Ising model on the ABC-stacked kagome lattice, with J₁, J₂, J₃ and J₃′

The infinite ABC-stacked kagome lattice has sites (3,0,0), (1,1,0), (0,1,1), repeated with periods (2,0,1), (0,2,−1) and (−2,2,1), with metric R² = x² + xy + y² + 4z². Each site has a spin σ = ±1, and H = Σ J σᵢσⱼ, counting each pair once, with couplings labelled by symmetry class.

class | R² | example | pairs per site
1 | 3 | (3,0,0) to (1,1,0) | 2
2 | 5 | (1,1,0) to (0,1,1) | 2
3 | 8 | (−2,1,0) to (0,1,1) | 2
3′ | 8 | (0,3,0) to (0,1,1) | 1

Bound the ground-state energy per site, E₀, for (J₁, J₂, J₃, J₃′) = (8, −1, 6, −4), (6, 3, 1, 1), (6, −5, −1, −2) and (6, −1, −2, 2).

With spatial averages C = ⟨σᵢσⱼ⟩, the energy per site is E = 2J₁C₁ + 2J₂C₂ + 2J₃C₃ + J₃′C₃′. An inequality that holds in every state of a small cluster can be averaged over all the cluster's symmetry images. That makes it a linear constraint on these moments in any configuration, periodic or not. Below, a, b, c, … are the values on a cluster's sites, in order, and brackets give the classes of their pairs. Each step adds a constraint that the last optimum violates, and minimizes E again. The steps were picked from a wider search, with the final certificate known.

For (8, −1, 6, −4), E = 16C₁ − 2C₂ + 12C₃ − 4C₃′. Term by term, E ≥ −34 at the moments (C₁, C₂, C₃, C₃′) = (−1, 1, −1, 1).
On the equilateral triangle a (2,−1,0), b (3,0,0), c (1,1,0) [all pairs in class 1], ⟨(a+b+c)²⟩ = 3 + 6C₁ ≥ 1, as the sum is odd, so L₁ = 1 + 3C₁ ≥ 0. It was −2 at the last optimum; now linear programming gives E ≥ −70/3 at (−1/3, 1, −1, 1).
On the right triangle a (1,1,0), b (0,3,0), c (0,1,1) [ab in class 1; ac in 2; bc in 3′], (a+b−c)² ≥ 1 gives L₂ = 1 + C₁ − C₂ − C₃′ ≥ 0. It was −4/3; now E ≥ −62/3 at (−1/3, −1/3, −1, 1).
On (2,−1,0), (1,1,0), (0,1,1) [ab in 1; bc in 2; ac in 3], (a+b+c)² ≥ 1 gives L₃ = 1 + C₁ + C₂ + C₃ ≥ 0. It was −2/3; now E ≥ −58/3 at (−1/3, 1/3, −1, 1/3).
On a (1,1,0), b (−1,2,0), c (0,3,0), d (0,1,1), e (1,2,1) [ab, ac, bc, de in 1; ad, ae, bd, ce in 2; be, cd in 3′], ⟨(a+b+c−d−e)²⟩ = 5 + 8C₁ − 8C₂ − 4C₃′ ≥ 1, so L₄ = 1 + 2C₁ − 2C₂ − C₃′ ≥ 0. It was −2/3; now E ≥ −50/3 at (−1/3, 1/3, −1, −1/3).
The certificate is E + 50/3 = (2/3)L₁ + 6L₃ + 4L₄ + 6(1 + C₃), in which no term is negative. From above, a search of periodic cells suggests σ = −1 only at (1,1,0), (−1,0,1), (0,1,1), (1,0,2), (1,3,2), (0,3,3), with periods (−2,4,0), (2,0,−2), (4,0,2) (12-site cell). Per cell 16 of 24, 8 of 24, 24 of 24 and 8 of 12 pairs are antiparallel, which matches the optimum, so E₀ = −50/3.
Relative to the ordering energy (a uniformly random configuration’s energy minus this one’s), 50/3, the gap went 104%, 40%, 24%, 16%, 0, and dropping one constraint reopens it to 2.0% (L₁), 24% (L₃) or 16% (L₄). For general couplings the multipliers are (2J₁ − 2J₂ + 4J₃′)/3 on L₁, 2J₂ − 2J₃′ on L₃, −J₃′ on L₄ and 2J₃ + 2J₃′ − 2J₂ on (1 + C₃). Varying J₃′ alone, the proof holds for −9/2 ≤ J₃′ ≤ −1. Below −9/2 the structure is beaten by σ = −1 only at (1,1,0), (−1,2,0), (0,3,0), (3,3,0), (0,1,1), (1,2,1), with periods (4,0,−1), (4,−4,1), (0,4,1) (12-site cell), with moments (0, 0, −1, 1).

For (6, 3, 1, 1), E = 12C₁ + 6C₂ + 2C₃ + C₃′. With L₁ to L₄, E ≥ −31/3 at (−1/3, −1, 1/3, −1).
On (1,1,0), (0,1,1), (1,2,1) [bc in 1; ab, ac in 2], (a+b+c)² ≥ 1 gives L₅ = 1 + C₁ + 2C₂ ≥ 0. It was −4/3; now E ≥ −23/3 at (−1/3, −1/3, −1/3, −1).
On the sites of L₂, (a+b+c)² ≥ 1 gives L₆ = 1 + C₁ + C₂ + C₃′ ≥ 0. It was −2/3; now E ≥ −7 at (−1/3, −1/3, −1/3, −1/3).
On the sites of L₄, ⟨(a+b+c+d+e)²⟩ = 5 + 8C₁ + 8C₂ + 4C₃′ ≥ 1, so L₇ = 1 + 2C₁ + 2C₂ + C₃′ ≥ 0. It was −2/3; now E ≥ −19/3 at (−1/3, −1/3, −1/3, 1/3).
The certificate is E + 19/3 = (7/3)L₁ + 2L₃ + L₅ + L₇. Take σ = −1 only at (1,−2,0), (1,1,0), (1,−1,1), (1,0,2), (0,3,3), (0,1,4), with periods (−2,4,0), (2,0,−2), (4,0,2) (12-site cell). Per cell 16 of 24, 16 of 24, 16 of 24 and 4 of 12 pairs are antiparallel, which matches the optimum, so E₀ = −19/3.
Relative to the ordering energy, 19/3, the gap went 63%, 21%, 11%, 0, and dropping one constraint reopens it to 18% (L₁), 21% (L₃), 11% (L₅) or 11% (L₇). As C₃′ = 1/3 − (1/3)L₁ − L₅ + L₇, any configuration within ε of E₀ has 1/3 − ε ≤ C₃′ ≤ 1/3 + ε.

For (6, −5, −1, −2), E = 12C₁ − 10C₂ − 2C₃ − 2C₃′. With L₁ to L₇, E ≥ −32/3 at (−1/3, 2/3, 1, −1).
On the sites of L₅, (b+c−a)² ≥ 1 gives L₈ = 1 + C₁ − 2C₂ ≥ 0. It was −2/3; now E ≥ −26/3 at (−1/3, 1/3, 1, −1/3).
On the sites of L₃, (a+b−c)² ≥ 1 gives L₉ = 1 + C₁ − C₂ − C₃ ≥ 0. It was −2/3; now E ≥ −22/3 at (−1/3, 1/3, 1/3, −1/3).
The certificate is E + 22/3 = (4/3)L₁ + 2L₄ + 2L₈ + 2L₉. Take σ = +1 only where y ≡ 1 mod 4 (6-site cell). Per cell 8 of 12, 4 of 12, 4 of 12 and 4 of 6 pairs are antiparallel, which matches the optimum, so E₀ = −22/3.
Relative to the ordering energy, 22/3, the gap went 45%, 18%, 0, and dropping one constraint reopens it to 9.1% (L₁), 18% (L₄), 18% (L₈) or 18% (L₉). For general couplings the multipliers are (2J₁ + J₂ + J₃ + J₃′)/3 on L₁, −J₃′ on L₄, J₃ + J₃′ − J₂ on L₈ and −2J₃ on L₉. Varying J₂ alone, the proof holds for −9 ≤ J₂ ≤ −3. Below −9 the structure is beaten by σ = +1 everywhere, with moments (1, 1, 1, 1). Above −3 it is beaten by σ = +1 only where x ≡ 0 mod 2 (3-site cell), with moments (−1/3, −1/3, 1, 1).

For (6, −1, −2, 2), E = 12C₁ − 2C₂ − 4C₃ + 2C₃′. With L₁ to L₉, E ≥ −8 at (−1/3, 1/3, 1/3, −1).
The certificate is E + 8 = 2L₁ + L₇ + 4L₉ + (1 + C₃′). Take σ = −1 only at (1,1,0), (0,1,1), (1,2,1), (1,0,2), (1,1,3), (0,1,4), with periods (−2,4,0), (2,0,−2), (4,0,2) (12-site cell). Per cell 16 of 24, 8 of 24, 8 of 24 and 12 of 12 pairs are antiparallel, which matches the optimum, so E₀ = −8.
Relative to the ordering energy, 8, dropping one constraint reopens the gap to 6.3% (L₁) or 33% (L₉). Dropping just L₇ costs nothing. The simpler choice of σ = −1 only at (1,1,0), (0,1,1), (1,1,3), with periods (2,0,1), (−2,2,1), (0,4,−2) (6-site cell) has moments (−1/3, −1/3, 1, 1/3), so the certificate's nonzero term is 1 + C₃′ = 4/3, and it lies 4/3 above the lower bound.

The searches whose results were kept took 0.01 s, with candidate clusters and inequalities already listed.